Flux 0 or π in the Hubbard model on the sawtooth chain

Spin-½ electrons move on an infinite one-dimensional lattice with sites A and B in each cell. Each cell's bonds, with the far end's cell offset in brackets, are of two types:
  α (base): A–A(1), with t = 1
  β (teeth): A–B, B–A(1), with t = 1.4
Coordination numbers are 4 for A, and 2 for B.

  H = −Σ_bonds t T_ij + Σ_sites U d_i,

with T_ij = Σ_σ (c†_iσ c_jσ + h.c.), n_i = n_i↑ + n_i↓ and d_i = n_i↑ n_i↓. Here U = 6. In a second model t has the opposite sign on B–A(1), in every cell. Which has the lower ground-state energy per site e, at n = 1/4, 1/2, 1, 5/4 and 3/2 electrons per site?

Bounds are rounded outwards (lower ones down, upper ones up), and a tiny safety margin can shift even round values. Gaps come from the printed numbers.

Only the product of signs around a ring matters. The mean diagonal element of the k-th power of the matrix −t_ij sums closed walks of k steps. For k = 2 to 5 it is 4.92, −5.88, 41.7296 and −106.232 in the first model, and 4.92, 5.88, 41.7296 and 106.232 in the second, so rings of three sites tell them apart.

Lower bounds come from Anderson's argument. In a symmetry-averaged state equivalent terms have equal means, so one cell of H − μ Σ n_i has the same mean as any cluster operator h with the same total coefficient for each type of term. That mean is at least the lowest level of h over all particle numbers. In the second model the symmetries may change signs of c, so within a type a hopping on a reversed bond counts with a minus sign. The coefficients are optimized on the sites A0 B0 A1 B1, and then on A0 B0 A1 B1 A2 B2 A3, there with T_ij and S_i·S_j allowed on further pairs (S_i the spin at i), in 2 s a point. Sites are named by position, so B1 is site B of cell 1. Upper bounds are from matrix-product states of bond dimension up to 56. The gap between the two is given relative to the energy that the upper bound gains over uncorrelated sites, filled at random so as to minimize just the on-site terms.

For the first model at n = 1, with sites numbered from 1 as listed, the coefficients on four sites, at μ = 4.23, round to
  h = −T_13 − 1.11 T_12 − 1.38 T_23 − 0.31 T_34 + 1.64 d_1 + 4.36 d_3 + 6.05 d_2 − 0.05 d_4 − 1.5 n_1 − 2.73 n_3 − 4.32 n_2 + 0.09 n_4.
With 0, 1, 2, … electrons the lowest levels are about 0.00, −5.64, −9.75, −10.328, −10.329, −10.327, −9.73, −8.00, −4.92. The proved minimum gives e ≥ [−10.3293 + 4.23 × 2]/2 ≥ −0.9347. A separate certificate, not shown, has less rounded coefficients, and its own minimum over all particle numbers gives −0.9335.

For the second, the coefficients on four sites, at μ = 1.77, round to
  h = −T_13 − 1.11 T_12 + 1.38 T_23 − 0.31 T_34 + 1.64 d_1 + 4.36 d_3 + 6.05 d_2 − 0.05 d_4 − 0.14 n_1 − 1.63 n_3 − 1.73 n_2 − 0.04 n_4.
The levels are about 0.00, −3.08, −4.81, −5.407, −5.409, −5.408, −4.83, −0.72, 4.92. The proved minimum gives e ≥ [−5.4093 + 1.77 × 2]/2 ≥ −0.9347. A separate certificate with less rounded coefficients gives −0.9336.

The table's other lower bounds, including all those on 7 sites, come from separate certificates that are not shown. Unless stated otherwise, what follows uses the better lower bound in each row.
n | model | lower bound, 4 sites | lower bound, 7 sites | upper bound | uncorrelated sites | gap
1/4 | first | −0.9934 | −0.9342 | −0.8858 | 0 | 5.5%
1/4 | second | −0.5001 | −0.4982 | −0.4976 | 0 | 0.12%
1/2 | first | −1.7016 | −1.4330 | −1.3678 | 0 | 4.8%
1/2 | second | −0.9934 | −0.9917 | −0.9915 | 0 | 0.020%
1 | first | −0.9335 | −0.8620 | −0.8322 | 0 | 3.6%
1 | second | −0.9336 | −0.8620 | −0.8322 | 0 | 3.6%
5/4 | first | 0.3076 | 0.4235 | 0.4434 | 1.5000 | 1.9%
5/4 | second | −0.0733 | 0.0857 | 0.1343 | 1.5000 | 3.6%
3/2 | first | 2.0066 | 2.0083 | 2.0085 | 3.0000 | 0.020%
3/2 | second | 1.2984 | 1.5670 | 1.6322 | 3.0000 | 4.8%

The second energy minus the first lies, at
  n = 1/4: between −0.4982 + 0.8858 = 0.3876 and −0.4976 + 0.9342 = 0.4366, so the first model is lower.
  n = 1/2: between −0.9917 + 1.3678 = 0.3761 and −0.9915 + 1.4330 = 0.4415, so the first model is lower.
  n = 1: between −0.8620 + 0.8322 = −0.0298 and −0.8322 + 0.8620 = 0.0298, so these bounds do not decide. The energies are in fact equal: up to signs of c the second model reverses every t, and so does particle–hole conjugation.
  n = 5/4: between 0.0857 − 0.4434 = −0.3577 and 0.1343 − 0.4235 = −0.2892, so the second model is lower.
  n = 3/2: between 1.5670 − 2.0085 = −0.4415 and 1.6322 − 2.0083 = −0.3761, so the second model is lower.
The 4-site bounds already decide n = 1/4, 1/2, 5/4 and 3/2. By continuity the two energies cross between n = 1/2 and 5/4.